O(6) quantum rotors on the square lattice with diagonals

Each site of the infinite square lattice with diagonals (both diagonals of every square are bonds) has a unit vector n with 6 components, whose squared angular momentum L² has levels l(l + 4). A site has 4 side bonds and 4 diagonal bonds.
H = ½ Σ L_i² − ½ Σ_side n_i·n_j − ½ Σ_diagonal n_i·n_j.
Bound the ground-state energy per site, e.

Bounds are rounded outwards (lower ones down, upper ones up). Gaps come from the printed bounds.

Write the coupling as −2n·γn, where the matrix γ has 1/8 on side bonds and 1/8 on diagonal bonds. Then −1 ≤ γ ≤ 1, and dropping L² gives e ≥ −2. Next give each bond the share |γ_ij| of its ends' kinetic energy. Its ground state is rotation invariant, and there it is |γ_ij| times the pendulum L² − 4 cos θ, with cos θ = n_i·n_j, which is tridiagonal on the zonal harmonics C_l, since cos θ C_l = ((l + 4)C_(l+1) + l C_(l−1))/(2l + 4). Its off-diagonal entries are negative, so putting any positive numbers in place of the C_l bounds it by the least ratio of a row's value to its C_l. Successive ratios C_l/C_(l−1) = 0.128, 0.0812, 0.0642, 1, 1, … give at least −0.5131. The shares add up to ½ per site, so e ≥ −0.257.

Completing a square gives L_i² ≥ div F_i − F_i² for any tangent field F_i. For a matrix B = b(γ), let F_i be the part of (Bn)_i tangent to the sphere, and s = n_i·(Bn)_i. Then L_i² ≥ 5(B_ii − s) + s² − (Bn)_i², and s² − 5s ≥ −25/4. What is left of H is a quadratic form in unit vectors, which its extreme eigenvalue bounds, so
e ≥ (5/2) tr b − 25/8 − ½ max(b² + 4γ),
with the trace taken per site and the maximum over −1 ≤ γ ≤ 1. Closed walks, with steps u = 1/8 and v = 1/8, give tr γ² = 4u² + 4v² = 1/8, tr γ³ = 24u²v = 3/64, tr γ⁴ = 36u⁴ + 144u²v² + 36v⁴ = 27/512, tr γ⁵ = 480u⁴v + 720u²v³ = 75/2048 and tr γ⁶ = 400u⁶ + 4440u⁴v² + 3600u²v⁴ + 400v⁶ ≈ 0.0337, while tr γ = 0.
b = 2.703 − 0.74γ has tr b = 2.703 and b² + 4γ = 7.306209 − 0.00044γ + 0.5476γ² ≤ 7.8543, so e ≥ −0.295.
b = 2.582 − 0.786γ − 0.162γ² has tr b = 2.56175 and b² + 4γ = 6.666724 − 0.058904γ − 0.218772γ² + 0.254664γ³ + 0.026244γ⁴ ≤ 6.6703, so e ≥ −0.056.
b = 2.57 − 0.78γ − 0.135γ² − 0.041γ³ has tr b ≈ 2.55120 and b² + 4γ = 6.6049 − 0.0092γ − 0.0855γ² − 0.00014γ³ + 0.082185γ⁴ + 0.01107γ⁵ + 0.001681γ⁶ ≤ 6.6052, so e ≥ −0.050.
The spherical model's b = √(6.55 − 4γ) has tr b ≥ 2.5415 by Gauss quadrature, so e ≥ −0.047.

From above, independent rotors with |ψ|² = exp(κ cos θ) have ⟨cos θ⟩ = m(κ) = I₃(κ)/I₂(κ) and energy (5/8)κm − 2m². No κ that was tried goes below 0. Let h = 4γn. The Jastrow state |ψ|² = exp(½β Σ n·h) has, by parts, the energy ((5/8)β − ½)⟨n·h⟩. Take β = 0.38. Given the neighbours, n·h has the mean |h|m(β|h|). As m(x)/x falls, |h| ≤ 4, and ⟨h²⟩ ≥ 2 by Griffiths' inequality, ⟨n·h⟩ ≥ ½m(1.52) ≥ 0.1210, and e ≤ −0.031. Let |ψ|² be the distribution of the directions of Gaussian vectors, each component with covariance R = (4 + 4.4 − 4γ)^(−1/2). Their correlation ρ ≥ 0.0372 and 0.0345 across bonds gives ⟨n_i·n_j⟩ = (75π/256)ρ ₂F₁(½, ½; 4; ρ²) ≥ 0.0342 and 0.0317. The kinetic energy is ⅛ of the Fisher information under rotations, which forgetting the lengths can't raise. So it is at most (15/4)(R_ii (R⁻¹)_ii − 1) ≤ 0.0348, and e ≤ 0.0348 − 0.0342 − 0.0317 ≤ −0.031.

The table collects the lower bounds, by the degree of b. Gaps to −0.031 are relative to the best trial state's |e|, 0.031.
method | e ≥ | gap | seconds
single bonds | −0.257 | 729% | –
degree 1 | −0.295 | 852% | 0.006
degree 2 | −0.056 | 81% | 0.008
degree 3 | −0.050 | 61% | 0.01
degree 5 | −0.047 | 52% | 0.03
degree 8 | −0.047 | 52% | 0.04
square root | −0.047 | 52% | 0.2
So −0.047 ≤ e ≤ −0.031. Second-order perturbation theory gives −(2 × 1/4 + 2 × 1/4)/30 ≈ −0.033, which isn't excluded. Spin waves give −2 + 5/2 × 1.951 ≈ 2.88, above a trial state.

With N components, the coupling scaled as N(N − 1), and the better lower bound's gap relative to the size of the upper bound:
N | factor | e ≥ (bonds) | e ≥ (square root) | e ≤ | state | gap
2 | 1/15 | −0.01734 | −0.00583 | −0.00214 | Jastrow | 172%
3 | 0.2 | −0.0517 | −0.0121 | −0.0064 | Jastrow | 89%
5 | 2/3 | −0.1709 | −0.0323 | −0.0212 | Jastrow | 52%
9 | 2.4 | −0.6096 | −0.1027 | −0.0797 | Gaussian | 29%
16 | 8 | −2.040 | −0.322 | −0.279 | Gaussian | 15%
32 | 496/15 | −8.336 | −1.282 | −1.195 | Gaussian | 7.3%